Interstitial ordering on the pyrochlore lattice, with a hard core, V₅, V₆ and V₇′

The infinite pyrochlore lattice has sites (0,0,0), (1,1,0), (1,0,1), (0,1,1), repeated with periods (2,2,0), (2,0,2) and (0,2,2), with metric R² = x² + y² + z². Each site has an occupation n = 0 or 1, and H = Σ V nᵢnⱼ, counting each pair once, with couplings labelled by symmetry class. No two particles may form a pair of class 1, 2, 3, 3′ or 4. The particles model guest atoms in the octahedral sites of a spinel framework, ignoring any lower symmetry of the host.

class | R² | example | pairs per site
1 | 2 | (0,0,0) to (1,1,0) | 3
2 | 6 | (0,0,0) to (2,−1,1) | 6
3 | 8 | (0,0,0) to (−2,2,0), no site at its midpoint | 3
3′ | 8 | (0,0,0) to (2,2,0), a site at its midpoint | 3
4 | 10 | (0,0,0) to (−3,1,0) | 6
5 | 14 | (0,0,0) to (3,2,1) | 12
6 | 16 | (0,0,0) to (4,0,0) | 3
7′ | 18 | (0,0,0) to (3,3,0) | 3

Bound the least energy per site E₀ at each filling θ from 0 to close packing, for (V₅, V₆, V₇′) = (2, −2, 1).

With spatial averages θ = ⟨n⟩ and P = ⟨nᵢnⱼ⟩, the energy per site is E = 12V₅P₅ + 3V₆P₆ + 3V₇′P₇′. An inequality that holds in every state of a small cluster can be averaged over all the cluster's symmetry images. That makes it a linear constraint on these moments in any configuration, periodic or not. Below, a, b, c, … are the values on a cluster's sites, in order, and brackets give the classes of their pairs. Coexisting domains of two structures attain the chord between their points (θ, E). Kanamori's method proves a chord to be E₀ by writing E minus the chord as a sum of nonnegative terms.

For (2, −2, 1), E = 24P₅ − 6P₆ + 3P₇′. A search of periodic cells suggests these structures, with moments (θ, P₅, P₆, P₇′):
I: the empty lattice; (0, 0, 0, 0); E = 0
II: particles only at (0,1,1), with periods (4,0,0), (0,4,0), (0,0,4) (16-site cell); (1/16, 0, 1/16, 0); E = −3/8
III: particles only where 3x − z ≡ 0 mod 12 (24-site cell); (1/12, 1/72, 1/18, 0); E = 0

On the 12-site cluster a (3,0,−1), b (3,−1,0), c (0,0,0), d (4,0,0), e (1,1,0), f (2,2,0), g (3,3,0), k (1,0,1), l (3,2,1), m (2,0,2), o (3,1,2), p (3,0,3), add these lines, whose means follow the arrows:
  c + g + p → 3θ
  −(cl + co + ep + fp + gk + gm) → −6P₅
  −(ap + bg + cd) → −3P₆
  −(cg + cp + gp) → −3P₇′
Over 26 allowed states the least sum is 0, so L₁ = θ − 2P₅ − P₆ − P₇′ ≥ 0.
Chord I–II is exact, as E + 6θ = 6L₁ + 36P₅ + 9P₇′ ≥ 0.
On the 16-site cluster a (0,0,0), b (1,1,0), c (2,2,0), d (3,3,0), e (1,0,1), f (0,1,1), g (3,2,1), k (2,3,1), l (2,0,2), m (3,1,2), o (0,2,2), p (1,3,2), r (3,0,3), s (2,1,3), t (1,2,3), u (0,3,3) [90 pairs excluded; ag, ak, am, ap, as, at, br, bu, cr, cu, de, df, dl, do, ds, dt, eu, fr, gu, kr, lu, mu, or, pr in class 5; ad, ar, au, dr, du, ru in 7′], the integer N = a+b+c+d+e+f+g+k+l+m+o+p+r+s+t+u has ⟨N⟩ = 16θ and ⟨N²⟩ = 16θ + 48P₅ + 12P₇′, so (N−1)(N−2) ≥ 0 gives L₂ = 1 − 16θ + 24P₅ + 6P₇′ ≥ 0.
Chord II–III is exact, as E − (18θ − 3/2) = 6L₁ + (3/2)L₂ ≥ 0.
On a (1,1,0), b (2,2,0), c (1,0,1), d (0,1,1), e (3,2,1), f (2,3,1), g (2,0,2), k (3,1,2), l (0,2,2), m (1,3,2), o (2,1,3), p (1,2,3) [all pairs excluded], only one particle fits, so L₃ = 1 − 12θ ≥ 0.
Also 1/12 − θ = (1/12)L₃, so III is close-packed.

So at chemical potential μ the ground state has θ = 1/16 for −6 < μ < 18. A linear program at fixed θ also bounds E₀, starting from the range that the one-site moment leaves each term alone (Fréchet's inequalities). The table gives its bound at the θ of II and III as larger clusters are admitted, and the worst gap there, relative to |E| = 3/8 of II.

θ | 1/16 | 1/12 | gap
each term alone (Fréchet) | −3/8 | −1/2 | 133%
plus L on ≤ 12 sites | −3/8 | −1/2 | 133%
plus L on ≤ 16 sites | −3/8 | 0 | 0

The searches whose results were kept took 0.1 s, with candidate clusters and inequalities already listed.